Casimir bounds for Cr₅Ni₄ as a wheel of 8 with spokes to alternate sites

Sites 1, 3, 5, 7 are Ni²⁺ (s = 1); sites 2, 4, 6, 8, 9 are Cr³⁺ (s = 3/2). H = Σ J Sᵢ·Sⱼ over 12 bonds (model values, cm⁻¹):
J = 20 on 1–2, 1–8, 2–3, 3–4, 4–5, 5–6, 6–7, 7–8
J = 12 on 1–9, 3–9, 5–9, 7–9
Bound E₀, the lowest of its 82,944 energies, by splitting H into solvable pieces.

Bounds, including those in the coupled state's steps, are rounded outwards (lower ones down, upper ones up). Gaps, the slack and its shares come from the printed numbers.

If H is a sum of pieces, E₀ is at least the sum of their lowest eigenvalues. S(A) sums the spins on the sites A, so S(A)² = Σ s(s+1) + 2Σ Sᵢ·Sⱼ. Two such spins of sizes a and b, coupled to c (written a ⊗ b → c), have S(A)·S(B) = [c(c+1) − a(a+1) − b(b+1)]/2. Images are under the 8 symmetries generated by (2 8)(3 7)(4 6) and (1 3)(4 8)(5 7).

Minimizing each bond, E₀ ≥ −8×20×1×(3/2 + 1) − 4×12×1×(3/2 + 1) = −520. That would need S₉·S(1,3,5,7) = −4×2.5 = −10, below its minimum −7.5.

A star is a site with some of its neighbours. A linear program shares the couplings among stars:
  12 S₁·S(2,8,9) ≥ −12×1×(9/2 + 1) = −66; likewise S₃·S(2,4,9), S₅·S(4,6,9) and S₇·S(6,8,9)
  8 S₁·S(2,8) ≥ −8×1×(3 + 1) = −32; likewise S₃·S(2,4), S₅·S(4,6) and S₇·S(6,8)
Pairs in several pieces get their full J: 12 + 8 = 20 on 1–2 (and pairs equivalent by symmetry). So E₀ ≥ −4×66 − 4×32 = −392. Bicliques such as S(1,3)·S(2,9) gain nothing.

Any state's mean energy bounds E₀ from above. A collinear state with 2, 4, 6, 8, 9 down satisfies every bond and gives −8×30 − 4×18 = −312. In a coupled state Sᵢ acts as gᵢS(A) (projection theorem), with g = 1 at first. Joining A to B adds the energy K times the product S(A)·S(B), where K = Σ J gᵢgⱼ over the bonds between them:
  Align S(1,3) to 2: g = 1/2.
  Align S(6,8,9) to 9/2: g = 1/3.
  S(6,8,9) with S₇, 9/2 ⊗ 1 → 7/2: product (15.75 − 24.75 − 2)/2 = −5.5, K = 2×20×(1/3) + 12×(1/3) = 52/3, energy −286/3; g scales by (24.75 − 5.5)/15.75 = 11/9 and −2/9.
  S₄ with S(6,7,8,9), 3/2 ⊗ 7/2 → 5: product (30 − 3.75 − 15.75)/2 = 5.25, K = 0, energy 0; g scales by (3.75 + 5.25)/30 = 3/10 and 7/10.
  S(4,6,7,8,9) with S₅, 5 ⊗ 1 → 4: product (20 − 30 − 2)/2 = −6, K = 20×(3/10) + 20×(77/270) + 12×(77/270) = 2042/135, energy −4084/45; g scales by (30 − 6)/20 = 6/5 and −1/5.
  S₂ with S(4…9), 3/2 ⊗ 4 → 11/2: product (35.75 − 3.75 − 20)/2 = 6, K = 0, energy 0; g scales by (3.75 + 6)/35.75 = 3/11 and 8/11.
  S(1,3) with S(2,4…9), 2 ⊗ 11/2 → 7/2: product (15.75 − 6 − 35.75)/2 = −13, K = 2×20×(3/11)×(1/2) + 20×(56/225)×(1/2) + 2×12×(56/225)×(1/2) + 20×(72/275)×(1/2) > 13.54828, energy < −176.127.
So E₀ ≤ −286/3 − 4084/45 − 176.127 < −362.21, with S = 7/2.

method | certified E₀ | relative gap to −377.63
12 bonds | ≥ −520.00 | 38%
+ 31 stars | ≥ −392.00 | 3.8%
+ 4 bicliques | ≥ −392.00 | 3.8%
+ mixtures of S(A)², S(B)², S(A)·S(B) (0.1 s) | ≥ −392.00 | 3.8%
SDP, ⟨O†O⟩ ≥ 0 for O linear in the spins (8 moments, <0.1 s) | ≥ −569.64 | 51%
SDP, O quadratic (113 moments, <0.1 s) | ≥ −378.66 | 0.27%
collinear | ≤ −312.00 | 17%
coupled | ≤ −362.21 | 4.1%
matrix-product state (80 multiplets kept, S = 7/2, 0.7 s) | ≤ −377.63 | 0

Uncertified ⟨Sᵢ·Sⱼ⟩, averaged over images, in the matrix-product state (coupled state in brackets): −1.87 (−1.76) on 1–2, −1.62 (−1.70) on 1–9. The last split's slack, −377.63 + 392 = 14.37, divides among its pieces by how far their means in that state (from unrounded correlations) exceed their minima:
piece | mean | minimum | share with images
8 S₁·S(2,8) | −29.96 | −32 | 57%
12 S₁·S(2,8,9) | −64.44 | −66 | 43%